Temple's inequality for a quadratic-plus-quartic potential on the line

(a) A particle on the line has H = −d²/dx² + V with V = 9x⁴ + 2x² (ħ²/2m = 1). E₀ is its lowest energy. Enclose E₀ from the mean and variance of H in simple states, with a proved bound on the next level.
(b) E₀ is its lowest energy among odd states. The rest is as in (a).

Bounds are rounded outwards (lower ones down, upper ones up), and energy variances are rounded up. Gaps and percentages come from the rounded numbers as printed.

(a) The ground state has no node, so work among even states. By symmetry all formulas are written for x > 0.

Let E₁ be the next level in this sector. The harmonic potential V₀ = 16x² has levels eₙ = 4(4n + 1). Since
  V − V₀ + 49/9 = 9x⁴ − 14x² + 49/9 = 9(x² − 7/9)² ≥ 0
min–max gives E₁ ≥ 20 − 49/9 = 131/9.

If E₁ ≥ ρ, then (H − E₀)(H − ρ) ≥ 0, so a state of mean energy η < ρ and variance σ² gives Temple's bounds η − σ²/(ρ − η) ≤ E₀ ≤ η. Take ρ = 131/9.

For ψ = φ = e^(−7x²/4), (H − 7/2)ψ = (9x⁴ − 41x²/4)φ. Averaging over the normalized φ², ⟨xⁿ⁺²⟩/⟨xⁿ⟩ = (n + 1)/7, so ⟨x²⟩ = 1/7, ⟨x⁴⟩ = 3/49, ⟨x⁶⟩ = 15/343 and ⟨x⁸⟩ = 15/343. Then
  (ψ, (H − 7/2)ψ) = ⟨9x⁴ − 41x²/4⟩ = 27/49 − 41/28 = −179/196
  ‖(H − 7/2)ψ‖² = ⟨81x⁸ − 369x⁶/2 + 1681x⁴/16⟩ = 1215/343 − 5535/686 + 5043/784 = 10461/5488
so η = 7/2 − 179/196 = 507/196 and σ² = 10461/5488 − (179/196)² < 1.08. Thus E₀ ≥ 507/196 − 1.08/(131/9 − 507/196) > 2.4965.

For ψ = (1 + 4x²/3)φ with φ = e^(−5x²/2), (H − 3)ψ = (12x⁶ − 65x⁴/3 + 19x²/3 − 2/3)φ. Averaging over the normalized φ², ⟨xⁿ⁺²⟩/⟨xⁿ⟩ = (n + 1)/10, so ⟨x²⟩ = 1/10, ⟨x⁴⟩ = 3/100, ⟨x⁶⟩ = 3/200, ⟨x⁸⟩ = 21/2000, ⟨x¹⁰⟩ = 189/20000 and ⟨x¹²⟩ = 2079/200000. Then
  ‖ψ‖² = ⟨16x⁴/9 + 8x²/3 + 1⟩ = 4/75 + 4/15 + 1 = 33/25
  (ψ, (H − 3)ψ) = ⟨16x⁸ − 152x⁶/9 − 119x⁴/9 + 49x²/9 − 2/3⟩ = 21/125 − 19/75 − 119/300 + 49/90 − 2/3 = −2719/4500
  ‖(H − 3)ψ‖² = ⟨144x¹² − 520x¹⁰ + 5593x⁸/9 − 2614x⁶/9 + 69x⁴ − 76x²/9 + 4/9⟩ = 18711/12500 − 2457/500 + 39151/6000 − 1307/300 + 207/100 − 38/45 + 4/9 = 21069/50000
so η = 3 + (−2719/4500)/(33/25) = 15101/5940 and σ² = (21069/50000)/(33/25) − (2719/5940)² < 0.11. Thus E₀ ≥ 15101/5940 − 0.11/(131/9 − 15101/5940) > 2.5330.

So 2.5330 ≤ E₀ ≤ 2.5423, a gap of 0.37% of the zero-point energy. Numerically (uncertified) E₀ ≈ 2.53938. On the same scale the lower bounds 2.4965 and 2.5330 miss it by 1.7% and 0.25%, and the upper bounds 2.5868 and 2.5423 by 1.9% and 0.11%. By Eckart's inequality the last state has a squared overlap of at least (ρ − η)/(ρ − E₀) ≥ (71359/5940)/(131/9 − 2.533) ≥ 0.99923 with the true one.

(b) Writing ψ = xf(|x|) makes f a radial function in 3 dimensions, with ∇²f = f″ + 2f′/x and weight x². Below, x stands for |x|.

The harmonic potential V₀ = 16x² has levels eₙ = 4(4n + 3). Since
  V − V₀ + 49/9 = 9x⁴ − 14x² + 49/9 = 9(x² − 7/9)² ≥ 0
min–max gives E₁ ≥ 28 − 49/9 = 203/9.

Take ρ = 203/9.

For f = φ = e^(−2x²), (H − 12)f = (9x⁴ − 14x²)φ. Averaging over the normalized φ², ⟨xⁿ⁺²⟩/⟨xⁿ⟩ = (n + 3)/8, so ⟨x²⟩ = 3/8, ⟨x⁴⟩ = 15/64, ⟨x⁶⟩ = 105/512 and ⟨x⁸⟩ = 945/4096. Then
  (f, (H − 12)f) = ⟨9x⁴ − 14x²⟩ = 135/64 − 21/4 = −201/64
  ‖(H − 12)f‖² = ⟨81x⁸ − 252x⁶ + 196x⁴⟩ = 76545/4096 − 6615/128 + 735/16 = 53025/4096
so η = 12 − 201/64 = 567/64 and σ² = 53025/4096 − (201/64)² = 789/256. Thus E₀ ≥ 567/64 − (789/256)/(203/9 − 567/64) > 8.634.

So 8.634 ≤ E₀ ≤ 8.860, a gap of 2.6% of the height above the bottom of the well. Numerically (uncertified) E₀ ≈ 8.7461. On the same scale the lower bound misses it by 1.3%, and the upper by 1.3%. By Eckart's inequality this state has a squared overlap of at least (ρ − η)/(ρ − E₀) ≥ (7889/576)/(203/9 − 8.634) ≥ 0.983 with the true one.